Staging in an intercalation compound, with V₃, V₄, V₅, V₆, V₇, W and μ

Each gallery of an infinite layered host is empty or full, n = 0 or 1, and full galleries must be at least 3 apart. The energy is the sum over i of w = V₃nᵢ₋₃nᵢ + V₄nᵢ₋₄nᵢ + V₅nᵢ₋₅nᵢ + V₆nᵢ₋₆nᵢ + V₇nᵢ₋₇nᵢ + Wnᵢ₋₆nᵢ₋₃nᵢ − μnᵢ. Bound the least energy per gallery, E₀, over all sequences, for (V₃, V₄, V₅, V₆, V₇, W, μ) = (−1, 4, 1, 1, −2, 2, 1), (4, 2, 1, 2, −1, 2, 2) and (−6, 3, 5, −5, 4, −2, 11).

A sequence is a walk v → v′ on 19 states, the last seven symbols, and w(x) is the cost of appending x, with × if that is forbidden. For any function u, u(v′) − u(v) telescopes, so E₀ ≥ min [w + u(v′) − u(v)] over all steps. Any cycle's mean cost is an upper bound, and the best u reaches the minimum mean cycle.

For (−1, 4, 1, 1, −2, 2, 1), no step is cheaper than appending 1 to 1000100, so E₀ ≥ −1 − 2 − 1 = −4. Howard's policy iteration chooses one step p from each state, at first the cheapest. It keeps the best cycle, reroutes the states that miss it, and solves u(v) = w − (cycle mean) + u(v′) along p. The next round takes the steps of least w + u(v′). The table gives each round's p, after rerouting, and its u.

v | w(0) | w(1) | p₁ | u₁
0000000 | 0 | −1 | 1 | −1/2
0000001 | 0 | × | 0 | 0
0000010 | 0 | × | 0 | −1/2
0000100 | 0 | −2 | 1 | −1
0001000 | 0 | 3 | 0 | −1
0001001 | 0 | × | 0 | 1/2
0010000 | 0 | 0 | 0 | −3/2
0010001 | 0 | × | 0 | −2
0010010 | 0 | × | 0 | 0
0100000 | 0 | 0 | 0 | −2
0100001 | 0 | × | 0 | 0
0100010 | 0 | × | 0 | −5/2
0100100 | 0 | 1 | 0 | −1/2
1000000 | 0 | −3 | 1 | −5/2
1000001 | 0 | × | 0 | 0
1000010 | 0 | × | 0 | −1/2
1000100 | 0 | −4 | 1 | −3
1001000 | 0 | 1 | 0 | −1
1001001 | 0 | × | 0 | 1/2

Round 1: repeating (0010000001) gives E₀ ≤ −1/2. Take u = u₁. Then no excess Δ = w + u(v′) − u(v) + 1/2 is negative:

v | u | Δ(0) | Δ(1)
0000000 | −1/2 | 1/2 | 0
0000001 | 0 | 0 | ×
0000010 | −1/2 | 0 | ×
0000100 | −1 | 1/2 | 0
0001000 | −1 | 0 | 5/2
0001001 | 1/2 | 0 | ×
0010000 | −3/2 | 0 | 2
0010001 | −2 | 0 | ×
0010010 | 0 | 0 | ×
0100000 | −2 | 0 | 5/2
0100001 | 0 | 0 | ×
0100010 | −5/2 | 0 | ×
0100100 | −1/2 | 0 | 5/2
1000000 | −5/2 | 5/2 | 0
1000001 | 0 | 0 | ×
1000010 | −1/2 | 0 | ×
1000100 | −3 | 5/2 | 0
1001000 | −1 | 0 | 1/2
1001001 | 1/2 | 0 | ×

Δ vanishes along 0001001 → 0010010 → 0100100 → 1001000 → 0010000 → 0100000 → 1000000 → 0000001 → 0000010 → 0000100 → 0001001, which repeats (0000001001), with spacings 7 and 3, so E₀ = (V₃ + V₇ − 2μ)/10 = −1/2. No other cycle ties. A cheapest fault, …(0000001001) 0001001 (0000001001)…, pays 1/2 on 1001000 → 0010001. Now vary μ alone. As E₀ is concave, certificates at the crossings and limits (not shown) prove the whole table.

a ground state | E₀ | range
(0) | 0 | μ ≤ −2
(0000001) | (−2 − μ)/7 | −2 ≤ μ ≤ −1/4
(0000001001) | (−3 − 2μ)/10 | −1/4 ≤ μ ≤ 11/6
(0001001) | (−1 − 2μ)/7 | 11/6 ≤ μ ≤ 17
(001) | (2 − μ)/3 | μ ≥ 17

For (4, 2, 1, 2, −1, 2, 2), no step is cheaper than appending 1 to 1000000, so E₀ ≥ −1 − 2 = −3.

v | w(0) | w(1) | p₁ | u₁ | p₂ | u₂ | p₃ | u₃
0000000 | 0 | −2 | 1 | −7/5 | 1 | −11/7 | 1 | −11/7
0000001 | 0 | × | 0 | 2/5 | 0 | 0 | 0 | 0
0000010 | 0 | × | 0 | 1/5 | 0 | −3/7 | 0 | −3/7
0000100 | 0 | 2 | 0 | 0 | 0 | −6/7 | 0 | −6/7
0001000 | 0 | 0 | 0 | −1/5 | 0 | −9/7 | 0 | −9/7
0001001 | 0 | × | 0 | 1/5 | 0 | 5/7 | 0 | 0
0010000 | 0 | −1 | 1 | −2/5 | 0 | −12/7 | 0 | −12/7
0010001 | 0 | × | 0 | 2/5 | 0 | 0 | 0 | 0
0010010 | 0 | × | 0 | 0 | 0 | 2/7 | 0 | −3/7
0100000 | 0 | 0 | 0 | −11/5 | 0 | −15/7 | 0 | −15/7
0100001 | 0 | × | 0 | 2/5 | 0 | 0 | 0 | 0
0100010 | 0 | × | 0 | 1/5 | 0 | −3/7 | 0 | −3/7
0100100 | 0 | 6 | 0 | −1/5 | 0 | −1/7 | 0 | −6/7
1000000 | 0 | −3 | 1 | −12/5 | 1 | −18/7 | 1 | −18/7
1000001 | 0 | × | 0 | 2/5 | 0 | 0 | 0 | 0
1000010 | 0 | × | 0 | 1/5 | 0 | −3/7 | 0 | −3/7
1000100 | 0 | 1 | 0 | 0 | 0 | −6/7 | 0 | −6/7
1001000 | 0 | −1 | 1 | −2/5 | 1 | −4/7 | 0 | −9/7
1001001 | 0 | × | 0 | 1/5 | 0 | 5/7 | 0 | 0

Gaps are relative to the full range of the energy per gallery, from the minimum to the maximum mean cycle, 17/7.
Round 1: repeating (00100) gives E₀ ≤ −1/5. The worst step, 0010000 → 0100000, gives E₀ ≥ −11/5 + 2/5 = −9/5, a gap of 66%.
Round 2: repeating (0000001) gives E₀ ≤ −3/7. The worst step, 1001000 → 0010000, gives E₀ ≥ −12/7 + 4/7 = −8/7, a gap of 29%.
Round 3: repeating (0000001) gives E₀ ≤ −3/7. Take u = u₃. Then no excess Δ = w + u(v′) − u(v) + 3/7 is negative:

v | u | Δ(0) | Δ(1)
0000000 | −11/7 | 3/7 | 0
0000001 | 0 | 0 | ×
0000010 | −3/7 | 0 | ×
0000100 | −6/7 | 0 | 23/7
0001000 | −9/7 | 0 | 12/7
0001001 | 0 | 0 | ×
0010000 | −12/7 | 0 | 8/7
0010001 | 0 | 0 | ×
0010010 | −3/7 | 0 | ×
0100000 | −15/7 | 0 | 18/7
0100001 | 0 | 0 | ×
0100010 | −3/7 | 0 | ×
0100100 | −6/7 | 0 | 51/7
1000000 | −18/7 | 10/7 | 0
1000001 | 0 | 0 | ×
1000010 | −3/7 | 0 | ×
1000100 | −6/7 | 0 | 16/7
1001000 | −9/7 | 0 | 5/7
1001001 | 0 | 0 | ×

Δ vanishes along 0000001 → 0000010 → 0000100 → 0001000 → 0010000 → 0100000 → 1000000 → 0000001, which repeats (0000001), which is stage 7, so E₀ = (V₇ − μ)/7 = −3/7. No other cycle ties. A cheapest fault, …(0000001) 000010000001 (0000001)…, pays 8/7 on 0010000 → 0100001. Now vary μ alone.

a ground state | E₀ | range
(0) | 0 | μ ≤ −1
(0000001) | (−1 − μ)/7 | −1 ≤ μ ≤ 5
(0001001) | (4 − 2μ)/7 | 5 ≤ μ ≤ 44
(001) | (8 − μ)/3 | μ ≥ 44

For (−6, 3, 5, −5, 4, −2, 11), no step is cheaper than appending 1 to 0100100, so E₀ ≥ −6 − 5 − 2 − 11 = −24.

v | w(0) | w(1) | p₁ | u₁ | p₂ | u₂
0000000 | 0 | −11 | 1 | 12 | 1 | 12
0000001 | 0 | × | 0 | 15 | 0 | 15
0000010 | 0 | × | 0 | 7 | 0 | 7
0000100 | 0 | −17 | 1 | −1 | 1 | −1
0001000 | 0 | −8 | 1 | 19 | 1 | 19
0001001 | 0 | × | 0 | 8 | 0 | 8
0010000 | 0 | −6 | 1 | 17 | 0 | 15
0010001 | 0 | × | 0 | 19 | 0 | 19
0010010 | 0 | × | 0 | 0 | 0 | 0
0100000 | 0 | −16 | 1 | 7 | 1 | 7
0100001 | 0 | × | 0 | 15 | 0 | 15
0100010 | 0 | × | 0 | 11 | 0 | 11
0100100 | 0 | −24 | 1 | −8 | 1 | −8
1000000 | 0 | −7 | 1 | 16 | 1 | 16
1000001 | 0 | × | 0 | 15 | 0 | 15
1000010 | 0 | × | 0 | 7 | 0 | 7
1000100 | 0 | −13 | 1 | 3 | 1 | 3
1001000 | 0 | −4 | 1 | 23 | 1 | 23
1001001 | 0 | × | 0 | 8 | 0 | 8

Gaps are relative to the full range, 8.
Round 1: repeating (010) gives E₀ ≤ −8. The worst step, 0010000 → 0100000, gives E₀ ≥ 7 − 17 = −10, a gap of 25%.
Round 2: repeating (010) gives E₀ ≤ −8. Take u = u₂. Then no excess Δ = w + u(v′) − u(v) + 8 is negative:

v | u | Δ(0) | Δ(1)
0000000 | 12 | 8 | 0
0000001 | 15 | 0 | ×
0000010 | 7 | 0 | ×
0000100 | −1 | 28 | 0
0001000 | 19 | 4 | 0
0001001 | 8 | 0 | ×
0010000 | 15 | 0 | 2
0010001 | 19 | 0 | ×
0010010 | 0 | 0 | ×
0100000 | 7 | 17 | 0
0100001 | 15 | 0 | ×
0100010 | 11 | 0 | ×
0100100 | −8 | 39 | 0
1000000 | 16 | 4 | 0
1000001 | 15 | 0 | ×
1000010 | 7 | 0 | ×
1000100 | 3 | 24 | 0
1001000 | 23 | 0 | 0
1001001 | 8 | 0 | ×

Δ vanishes along 1001001 → 0010010 → 0100100 → 1001001, which repeats (001), which is stage 3, so E₀ = (V₃ + V₆ + W − μ)/3 = −8. No other cycle ties. A cheapest fault, …(001) 0001001001 (001)…, pays 39 on 0100100 → 1001000. Now vary μ alone.

a ground state | E₀ | range
(0) | 0 | μ ≤ −13
(001) | (−13 − μ)/3 | μ ≥ −13